Ten impenetrable particles of unequal masses

Point particles of masses 1, 3, 2, 1, 1, 3, 3, 3, 2 and 2 keep that order in a hard box of length 1. H = −Σ(1/mᵢ)∂ᵢ², and ψ vanishes at every contact, so this is a billiard in a 10-simplex. Bound its ground energy E, in units of π².

Bounds are rounded outwards (lower ones down, upper ones up). Percentages come from the printed bounds.

Equal masses m are free fermions with E = 385/m, and adding mass lowers E, so 385/3 ≤ E ≤ 385.

Let s₀, …, s₁₀ be the gaps. Their product φ is positive, and its local energy Hφ/φ, whose minimum is a lower bound (Barta), is 2/(s₀s₁) + 2/(3s₁s₂) + 1/(s₂s₃) + 2/(s₃s₄) + 2/(s₄s₅) + 2/(3s₅s₆) + 2/(3s₆s₇) + 2/(3s₇s₈) + 1/(s₈s₉) + 1/(s₉s₁₀). Apply AM–GM with the weights (8, 3, 5, 6, 6, 3, 4, 4, 4, 6)/49. The resulting monomial is least at s = (8, 11, 8, 11, 12, 9, 7, 8, 8, 10, 6)/98, so π²E ≥ 8×49³/(6¹⁸·7⁷·8⁴⁴·9¹⁵·10¹⁵·11²²·12²⁶)^(1/49), or E ≥ 132.8.

Dropping the kinetic energy of every (k + 1)-th particle turns it into a wall that may stand anywhere. A block between walls costs e/length², and by Hölder the blocks together cost at least (Σ∛e)³. Unequal blocks are triangles and tetrahedra, certified by finite elements. Their e and all cube roots are rounded down.

k | frozen particles | blocks' masses and e | cost
1 | 1, 3, 5, 7, 9 | (3) 1/3; (1) 1; (3) 1/3; (3) 1/3; (2) 1/2 | (0.693 + 1 + 0.693 + 0.693 + 0.793)³ ≥ 58.05
1 | 2, 4, 6, 8, 10 | (1) 1; (2) 1/2; (1) 1; (3) 1/3; (2) 1/2 | (1 + 0.793 + 1 + 0.693 + 0.793)³ ≥ 78.34
2 | 1, 4, 7, 10 | (3, 2) 2.062; (1, 3) 3.111; (3, 2) 2.062 | (1.272 + 1.459 + 1.272)³ ≥ 64.14
2 | 2, 5, 8 | (1) 1; (2, 1) 3.643; (3, 3) 5/3; (2, 2) 5/2 | (1 + 1.538 + 1.185 + 1.357)³ ≥ 131.0
2 | 3, 6, 9 | (1, 3) 3.111; (1, 1) 5; (3, 3) 5/3; (2) 1/2 | (1.459 + 1.709 + 1.185 + 0.793)³ ≥ 136.2
3 | 1, 5, 9 | (3, 2, 1) 8.116; (3, 3, 3) 14/3; (2) 1/2 | (2.009 + 1.671 + 0.793)³ ≥ 89.49
3 | 2, 6, 10 | (1) 1; (2, 1, 1) 11.25; (3, 3, 2) 5.427 | (1 + 2.240 + 1.757)³ ≥ 124.7
3 | 3, 7 | (1, 3) 3.111; (1, 1, 3) 10.12; (3, 2, 2) 6.125 | (1.459 + 2.163 + 1.829)³ ≥ 161.9
3 | 4, 8 | (1, 3, 2) 8.346; (1, 3, 3) 7.330; (2, 2) 5/2 | (2.028 + 1.942 + 1.357)³ ≥ 151.1

Each particle moves in k of its k + 1 rows, so E ≥ 58.05 + 78.34 ≥ 136.3, E ≥ (64.14 + 131.0 + 136.2)/2 ≥ 165.6 and E ≥ (89.49 + 124.7 + 161.9 + 151.1)/3 ≥ 175.7. From above, try Πsᵃ, with a power a for each gap.

gap | adjacent Σ1/m | a | Σ(1/m)/(2a − 1) | mean s
s₀ | 1 | 3/2 | 1/2 | 4/42 = 0.095
s₁ | 1 + 1/3 = 4/3 | 3/2 | 2/3 | 4/42 = 0.095
s₂ | 1/3 + 1/2 = 5/6 | 5/4 | 5/9 | 3.5/42 = 0.083
s₃ | 1/2 + 1 = 3/2 | 3/2 | 3/4 | 4/42 = 0.095
s₄ | 1 + 1 = 2 | 7/4 | 4/5 | 4.5/42 = 0.107
s₅ | 1 + 1/3 = 4/3 | 3/2 | 2/3 | 4/42 = 0.095
s₆ | 1/3 + 1/3 = 2/3 | 5/4 | 4/9 | 3.5/42 = 0.083
s₇ | 1/3 + 1/3 = 2/3 | 5/4 | 4/9 | 3.5/42 = 0.083
s₈ | 1/3 + 1/2 = 5/6 | 5/4 | 5/9 | 3.5/42 = 0.083
s₉ | 1/2 + 1/2 = 1 | 3/2 | 1/2 | 4/42 = 0.095
s₁₀ | 1/2 | 5/4 | 1/3 | 3.5/42 = 0.083

With Σ(2a + 1) = 42 and the fourth column's sum, Dirichlet's integral gives π²E ≤ 41×40×(373/60)/4. A polynomial factor improves on it:

degree | terms | E ≤ | excess over 175.7 | time
0 | 1 | 258.3 | 47% | 6 ms
1 | 11 | 253.7 | 44% | 5 ms
2 | 66 | 235.6 | 34% | 10 ms
3 | 286 | 229.8 | 31% | 0.1 s

So 175.7 ≤ E ≤ 229.8, where the lower bound is that of k = 3. The last trial state has the mean gaps (0.090, 0.098, 0.086, 0.105, 0.116, 0.100, 0.080, 0.079, 0.084, 0.090, 0.072).